Charge transfer with four strictly correlated electrons on 11 sites of a Lieb lattice

A finite lattice model has four electrons, at most one per site. The sites are A (0,0), B (2,0), C (0,1), D (1,1), E (2,1), F (3,1), G (2,2), H (0,3), J (1,3), K (2,3), L (3,3):

  A   B
  C D E F
      G
  H J K L

The Coulomb pair energy 120/r is rounded to w = 120, 85, 60, 54, 42, 40, 38, 33, 28 at squared distances r² = 1, 2, 4, 5, 8, 9, 10, 13, 18. For 0 ≤ x ≤ 0.8 the mean occupations are ρ = A 0.1, B 0.3, C 0.3, D 0.8 − x, E 0.6, F 0.3, G 0.7, H 0.2, J 0.4, K 0.3, L x. A plan is a mixture of configurations (lists of occupied sites) with these means, and V(x) is the least mean repulsion of any plan.

The pair energies are
   B   C   D   E   F   G  H   J   K   L
A 60 120  85  54  38  42 40  38  33  28
B     54  85 120  85  60 33  38  40  38
C        120  60  40  54 60  54  42  33
D            120  60  85 54  60  54  42
E                120 120 42  54  60  54
F                     85 33  42  54  60
G                        54  85 120  85
H                           120  60  40
J                               120  60
K                                   120

Lower bounds. For a potential u on the sites, let c be the least of repulsion minus summed u over the 330 configurations. Averaging over a plan gives V(x) ≥ c + Σ u_i ρ_i(x), a line of slope u_L − u_D. Each u below is optimal at the stated x, and a configuration that attains c is in brackets.
1. At x = 0, u = (24, 84, 73, 165, 190, 86, 152, 0, 44, 59, 23) has c = 406 − 438 = −32 (ADEK) and Σuρ = 463 − 142x, so V ≥ 431 − 142x.
2. At x = 0.8, u = (0, 59, 23, 83, 151, 102, 170, 12, 75, 133, 95) has c = 383 − 416 = −33 (AEGL) and Σuρ = 403.5 + 12x, so V ≥ 370.5 + 12x.
3. Lines 1 and 2 cross at x ≈ 0.39, where u = (0, 66, 27, 101, 151, 74, 153, 14, 62, 97, 48) has c = 393 − 366 = 27 (AEGJ) and Σuρ = 385.3 − 53x, so V ≥ 412.3 − 53x.
4. Lines 1 and 3 cross at x ≈ 0.21, where u = (0, 82, 31, 123, 185, 86, 162, 8, 54, 82, 36) has c = 393 − 401 = −8 (AEGJ) and Σuρ = 430.3 − 87x, so V ≥ 422.3 − 87x.
5. Lines 2 and 3 cross at x ≈ 0.64, where u = (0, 70, 26, 100, 155, 84, 163, 15, 71, 112, 63) has c = 429 − 430 = −1 (AEGK) and Σuρ = 406.1 − 37x, so V ≥ 405.1 − 37x.
6. Lines 1 and 4 cross at x ≈ 0.16, where u = (16, 76, 50, 142, 182, 78, 152, 0, 44, 67, 23) has c = 406 − 407 = −1 (ADEK) and Σuρ = 429.7 − 119x, so V ≥ 428.7 − 119x.
7. Lines 3 and 4 cross at x ≈ 0.29, where u = (0, 82, 31, 117, 179, 86, 165, 14, 60, 91, 42) has c = 393 − 404 = −11 (AEGJ) and Σuρ = 430.3 − 75x, so V ≥ 419.3 − 75x.
8. Lines 3 and 5 cross at x = 0.45, where u = (0, 74, 27, 101, 159, 84, 163, 16, 72, 109, 60) has c = 288 − 291 = −3 (AEJL) and Σuρ = 410.5 − 41x, so V ≥ 407.5 − 41x.
9. Lines 2 and 5 cross at x ≈ 0.71, where u = (0, 59, 23, 86, 151, 99, 170, 12, 75, 133, 92) has c = 383 − 413 = −30 (AEGL) and Σuρ = 405 + 6x, so V ≥ 375 + 6x.
10. Lines 3 and 7 cross at x ≈ 0.32, where u = (0, 70, 31, 105, 155, 74, 153, 14, 62, 93, 44) has c = 393 − 370 = 23 (AEGJ) and Σuρ = 392.1 − 61x, so V ≥ 415.1 − 61x.

Upper bounds. At both ends, and wherever the highest line changes, a plan attains it:
x = 0: 0.3 BDGJ + 0.2 DEGH + 0.1 ADEK + 0.1 CDFG + 0.1 CEFK + 0.1 CEGJ + 0.1 DEFK costs 0.3·413 + 0.2·475 + 0.1·406 + 0.1·444 + 0.1·376 + 0.1·427 + 0.1·468 = 431.
Lines 1 and 6, x = 2.3/23 = 0.1: 0.3 BDGJ + 0.1 ADEK + 0.1 CEFK + 0.1 CEGJ + 0.1 CEGL + 0.1 DEFK + 0.1 DEGH + 0.1 DFGH costs 0.3·413 + 0.1·406 + 0.1·376 + 0.1·427 + 0.1·406 + 0.1·468 + 0.1·475 + 0.1·371 = 416.8.
Lines 6 and 4, x = 6.4/32 = 0.2: 0.3 BDGJ + 0.2 CEGL + 0.1 AEGJ + 0.1 CEFK + 0.1 DEFK + 0.1 DEHK + 0.1 DFGH costs 0.3·413 + 0.2·406 + 0.1·393 + 0.1·376 + 0.1·468 + 0.1·390 + 0.1·371 = 404.9.
Lines 4 and 7, x = 3/12 = 0.25: 0.15 BDGJ + 0.15 CEFK + 0.15 CEGL + 0.15 DEHK + 0.15 DFGJ + 0.1 AEGJ + 0.1 BDGL + 0.05 BEGH costs 0.15·413 + 0.15·376 + 0.15·406 + 0.15·390 + 0.15·417 + 0.1·393 + 0.1·395 + 0.05·429 = 400.55.
Lines 7 and 10, x = 4.2/14 = 0.3: 0.2 CEGL + 0.2 DFGJ + 0.1 AEGJ + 0.1 BDGJ + 0.1 BDGL + 0.1 BEHK + 0.1 CEFK + 0.1 DEHK costs 0.2·406 + 0.2·417 + 0.1·393 + 0.1·413 + 0.1·395 + 0.1·355 + 0.1·376 + 0.1·390 = 396.8.
Lines 10 and 3, x = 2.8/8 = 0.35: 0.25 DFGJ + 0.2 CEGL + 0.15 BEHK + 0.1 AEGJ + 0.1 BDGL + 0.05 BDGK + 0.05 CEFK + 0.05 CEJL + 0.05 DEHK costs 0.25·417 + 0.2·406 + 0.15·355 + 0.1·393 + 0.1·395 + 0.05·444 + 0.05·376 + 0.05·315 + 0.05·390 = 393.75.
Lines 3 and 8, x = 4.8/12 = 0.4: 0.3 CEGL + 0.3 DFGJ + 0.2 BEHK + 0.1 AEJL + 0.1 BDGK costs 0.3·406 + 0.3·417 + 0.2·355 + 0.1·288 + 0.1·444 = 391.1.
Lines 8 and 5, x = 2.4/4 = 0.6: 0.2 BGJL + 0.2 CEFK + 0.2 EGHL + 0.1 AEJL + 0.1 BDGK + 0.1 CEGL + 0.1 DFGJ costs 0.2·366 + 0.2·376 + 0.2·395 + 0.1·288 + 0.1·444 + 0.1·406 + 0.1·417 = 382.9.
Lines 5 and 9, x = 30.1/43 = 0.7: 0.3 BGJL + 0.2 CEFK + 0.2 EGHL + 0.1 AEJL + 0.1 CEGL + 0.1 DFGK costs 0.3·366 + 0.2·376 + 0.2·395 + 0.1·288 + 0.1·406 + 0.1·458 = 379.2.
Lines 9 and 2, x = 4.5/6 = 0.75: 0.3 BGJL + 0.2 CEFK + 0.2 EGHL + 0.05 AEGL + 0.05 AEJL + 0.05 CEKL + 0.05 CFGK + 0.05 DFGL + 0.05 EGJL costs 0.3·366 + 0.2·376 + 0.2·395 + 0.05·383 + 0.05·288 + 0.05·369 + 0.05·395 + 0.05·417 + 0.05·458 = 379.5.
x = 0.8: 0.3 BGJL + 0.2 EGHL + 0.1 AEGL + 0.1 CEFK + 0.1 CEKL + 0.1 CFGK + 0.1 EFJL costs 0.3·366 + 0.2·395 + 0.1·383 + 0.1·376 + 0.1·369 + 0.1·395 + 0.1·390 = 380.1.
Mixing neighbouring plans attains it in between, so V is exact throughout. Its greatest sag below its end-to-end chord is 15.11, and relative to that the largest gap was 108% with 2 lines, 20% with 3 or 4, 8.9% with 5, 4.0% with 6 or 7 and 1.7% with 8 or 9.

At a kink two potentials are optimal, so their difference stops a combination of counts n from fluctuating:
x | slope | in every optimal plan
0.1 | −142 → −119 | 16n(K) + 8n(GHJL) − 15n(CD) = 1, and also n(CD) = 1
0.2 | −119 → −87 | 34n(K) + 32n(L) + 29n(GJ) + 27n(FH) + 25n(B) + 22n(E) + 3n(A) = 83, and also n(ACD) = 1
0.25 | −87 → −75 | 3n(K) + 2n(HJL) + n(G) − 2n(DE) = 1
0.3 | −75 → −61 | 7n(JKL) + 6n(ACH) − 6n(E) = 7, and also n(JKL) = 1
0.35 | −61 → −53 | n(KL) − n(BCDE) = −1
0.4 | −53 → −41 | 6n(KL) + 5n(FGJ) + 4n(BE) + n(H) = 15, and also n(ACDH) = 1
0.6 | −41 → −37 | 4n(KL) + n(AFG) − 3n(BE) = 2, and also n(AFGKL) = 2
0.7 | −37 → 6 | 32n(L) + 24n(K) + 18n(F) + 10n(G) + 7n(J) + 3n(A) − n(E) − 8n(B) − 11n(D) = 41, and also n(FL) = 1
0.75 | 6 → 12 | n(FL) − n(D) = 1
For any bias b between −37 and 6, V(x) − bx is least at x = 0.7.